Slowest relaxation of collisions that conserve two charges

N particles react by
A + C ⇌ 2B, k = 1 forward, 2 back
A + E ⇌ B + D, k = 1 forward, 3 back
B + E ⇌ C + D, k = 2 forward, 3 back
at rates k·nn′/N, or k·n(n − 1)/N for like reactants. Bound the master equation's least nonzero decay rate Δ, over all compositions, as N → ∞.

All bounds are rounded outwards (lower ones down, upper ones up). The percentage width comes from the printed bounds.

Write dp/dt = −Hp/N. Detailed balance holds at A:B:C:D:E = 1:1:2:1:3, so H is similar to a sum of positive terms hᵢⱼ, one for each pair of particles. It conserves n(B) + 2n(C) − n(D) and n(B) + 2n(C) + n(E). Two particles: H = [[1,−4], [−1,4]] on AC,BB; H = [[1,−3], [−1,3]] on AE,BD; H = [[2,−3], [−2,3]] on BE,CD; and H = 0 on any other pair. So a pair term has norm 5.

Upper bounds. The fractions obey a′ = −ac − ae + 2b² + 3bd, b′ = 2ac + ae − 4b² − 3bd − 2be + 3cd, c′ = −ac + 2b² + 2be − 3cd, d′ = ae − 3bd + 2be − 3cd, e′ = −ae + 3bd − 2be + 3cd. Near an equilibrium, linear observables are eigenfunctions up to an error of order 1/√N, so each nonzero eigenvalue x of the linearized dynamics is at least Δ. Among the species present, its matrix is minus the Jacobian. For absent species it is instead minus the rate matrix of one such particle in that background, which counts as lost when a reaction leaves two of them. A search for equilibria with low x gave these examples. By composition A:B:C:D:E,
1:0:0:0:0 has [[0,0,0,0,0], [0,0,0,0,0], [0,0,1,0,0], [0,0,0,0,0], [0,0,0,0,1]], x³(x − 1)² = 0, so Δ ≤ 1.
0:0:1:0:0 has [[1,0,0,0,0], [0,0,0,0,0], [0,0,0,0,0], [0,0,0,3,0], [0,0,0,0,0]], x³(x − 1)(x − 3) = 0, so Δ ≤ 1.
0:0:0:0:1 has [[1,0,0,0,0], [0,2,0,0,0], [0,0,0,0,0], [0,0,0,0,0], [0,0,0,0,0]], x³(x − 1)(x − 2) = 0, so Δ ≤ 1.
0:0:1:0:1 has [[2,0,0,0,0], [0,2,0,−3,0], [0,0,0,0,0], [0,−2,0,3,0], [0,0,0,0,0]]/2, x³(x − 1)(2x − 5) = 0, so Δ ≤ 1.
0:0:0:1:4 has [[4,−3,0,0,0], [−4,11,−3,0,0], [0,−8,3,0,0], [0,0,0,0,0], [0,0,0,0,0]]/5, x³(25x² − 90x + 53) = 0, so Δ ≤ (9 − 2√7)/5 ≤ 0.7417.
9:6:8:54:108 has [[116,−186,9,−18,9], [−124,426,−180,−6,3], [8,−240,171,24,−12], [−108,−54,162,42,−21], [108,54,−162,−42,21]]/185, x³(34225x² − 143560x + 111447) = 0, so Δ ≤ 1.029.

Lower bounds. H² sums products of pair terms that coincide (≥ 0), share one particle (T) or are disjoint (R ≥ 0). If T + tR ≥ κH for n particles and some fixed t, averaging over the n-subsets of N particles gives T + tR(n − 3)/(N − 3) ≥ κH(N − 2)/(n − 2). For large N the left side is at most H², so Δ ≥ κ/(n − 2). For n = 3, κ is the least generalized eigenvalue away from the zero mode. On the classes of connected states on which H acts, leaving out repeated spectra:
AAC,ABB: H = [[2,−4], [−2,4]], T = [[2,−4], [−2,4]], κ = 1
ABC,BBB: H = [[1,−12], [−1,12]], T = [[8,−96], [−8,96]], κ = 8
ABE,ACD,BBD: H = [[3,−3,−6], [−2,4,−4], [−1,−1,10]], T = [[7,0,−42], [0,6,−24], [−7,−6,66]], 3κ² − 23κ + 21 = 0, κ = (23 − √277)/6
ACE,BBE,BCD: H = [[2,−4,−3], [−1,8,−3], [−1,−4,6]], T = [[2,−8,0], [−2,40,−24], [0,−32,24]], 3κ² − 20κ + 16 = 0, κ = (10 − 2√13)/3
ADE,BDD: H = [[1,−6], [−1,6]], T = [[3,−18], [−3,18]], κ = 3
AEE,BDE,CDD: H = [[2,−3,0], [−2,5,−6], [0,−2,6]], T = [[2,−9,18], [−6,21,−36], [4,−12,18]], κ² − 4κ − 3 = 0, κ = 2 − √7
BEE,CDE: H = [[4,−3], [−4,3]], T = [[8,−6], [−8,6]], κ = 2
That proves nothing.
For n = 4, t = 1, κ is the least generalized eigenvalue away from the zero mode. On the worst classes of connected states on which H acts, leaving out repeated spectra:
AAAC,AABB: H = [[3,−4], [−3,4]], T + R = [[6,−8], [−6,8]], κ = 2
AABE,AACD,ABBD: H = [[4,−3,−6], [−2,5,−4], [−2,−2,10]], T + R = [[16,0,−48], [0,14,−28], [−16,−14,76]], 7κ² − 68κ + 112 = 0, κ = (34 − 2√93)/7
AACC,ABBC,BBBB: H = [[4,−4,0], [−4,5,−24], [0,−1,24]], T + R = [[12,−16,96], [−16,40,−576], [4,−24,480]], κ² − 23κ + 56 = 0, κ = (23 − √305)/2
AACE,ABBE,ABCD,BBBD: H = [[4,−4,−3,0], [−2,9,−3,−9], [−2,−4,7,−12], [0,−1,−1,21]], T + R = [[12,−20,−9,72], [−10,66,−18,−198], [−6,−24,47,−240], [4,−22,−20,366]], 23κ³ − 624κ² + 4263κ − 7378 = 0, κ = 2.675
AADE,ABDD: H = [[2,−6], [−2,6]], T + R = [[8,−24], [−8,24]], κ = 4
AAEE,ABDE,ACDD,BBDD: H = [[4,−3,0,0], [−4,6,−6,−12], [0,−2,7,−4], [0,−1,−1,16]], T + R = [[12,−18,18,36], [−24,46,−36,−192], [8,−12,30,−48], [4,−16,−12,204]], (κ − 6)(9κ² − 124κ + 90) = 0, κ = (62 − √3034)/9
ABEE,ACDE,BBDE,BCDD: H = [[6,−3,−6,0], [−4,5,−4,−6], [−2,−1,14,−6], [0,−1,−4,12]], T + R = [[32,−12,−84,54], [−16,23,−8,−54], [−28,−2,172,−120], [12,−9,−80,120]], 15κ³ − 348κ² + 2231κ − 4198 = 0, κ = 3.527
ACCE,BBCE,BCCD: H = [[3,−4,−3], [−2,8,−6], [−1,−4,9]], T + R = [[6,−12,0], [−6,56,−66], [0,−44,66]], 2κ² − 21κ + 33 = 0, κ = (21 − √177)/4
ACEE,BBEE,BCDE,CCDD: H = [[3,−4,−3,0], [−1,12,−3,0], [−2,−8,8,−12], [0,0,−2,12]], T + R = [[6,−16,−9,36], [−4,112,−42,36], [−6,−112,81,−180], [4,16,−30,108]], 4κ³ − 83κ² + 451κ − 432 = 0, κ = 1.213
ADEE,BDDE,CDDD: H = [[2,−6,0], [−2,8,−9], [0,−2,9]], T + R = [[8,−36,54], [−12,60,−108], [4,−24,54]], κ² − 10κ + 12 = 0, κ = 5 − √13
AEEE,BDEE,CDDE: H = [[3,−3,0], [−3,7,−6], [0,−4,6]], T + R = [[6,−18,18], [−18,50,−48], [12,−32,30]], κ² − 7κ − 2 = 0, κ = (7 − √57)/2
That proves nothing.

Lower bounds on Δ as n grows. Knabe's version uses only the n-particle gap ε and the pair term's norm, and the other columns are κ/(n − 2):
n | largest matrix | gap ε of H ≥ | Knabe (ε − 5)/(n − 2) | t = 0 | t = 1 | t = 100 | seconds
3 | 3 | 3.627 | none | fails (≈ −0.65) | fails (≈ −0.65) | fails (≈ −0.65) | 0.03
4 | 4 | 4 | none | fails (≈ −0.14) | fails (≈ −0.14) | fails (≈ −0.14) | 0.05
5 | 6 | 4.575 | none | 0.103 | 0.103 | 0.103 | 0.2
7 | 9 | 6 | 1/5 | 0.351 | 0.351 | 0.351 | 0.4
10 | 16 | 8.289 | 0.411 | 1/2 | 1/2 | 1/2 | 1
15 | 31 | 12 | 7/13 | 0.592 | 0.592 | 0.592 | 3

So 0.592 ≤ Δ ≤ 0.7417, a width of 20% of the upper bound. A worst state (uncertified) at n = 15, t = 100 has mean composition 5:≈0:2:17:76%, against 0:0:0:20:80% for the best equilibrium above.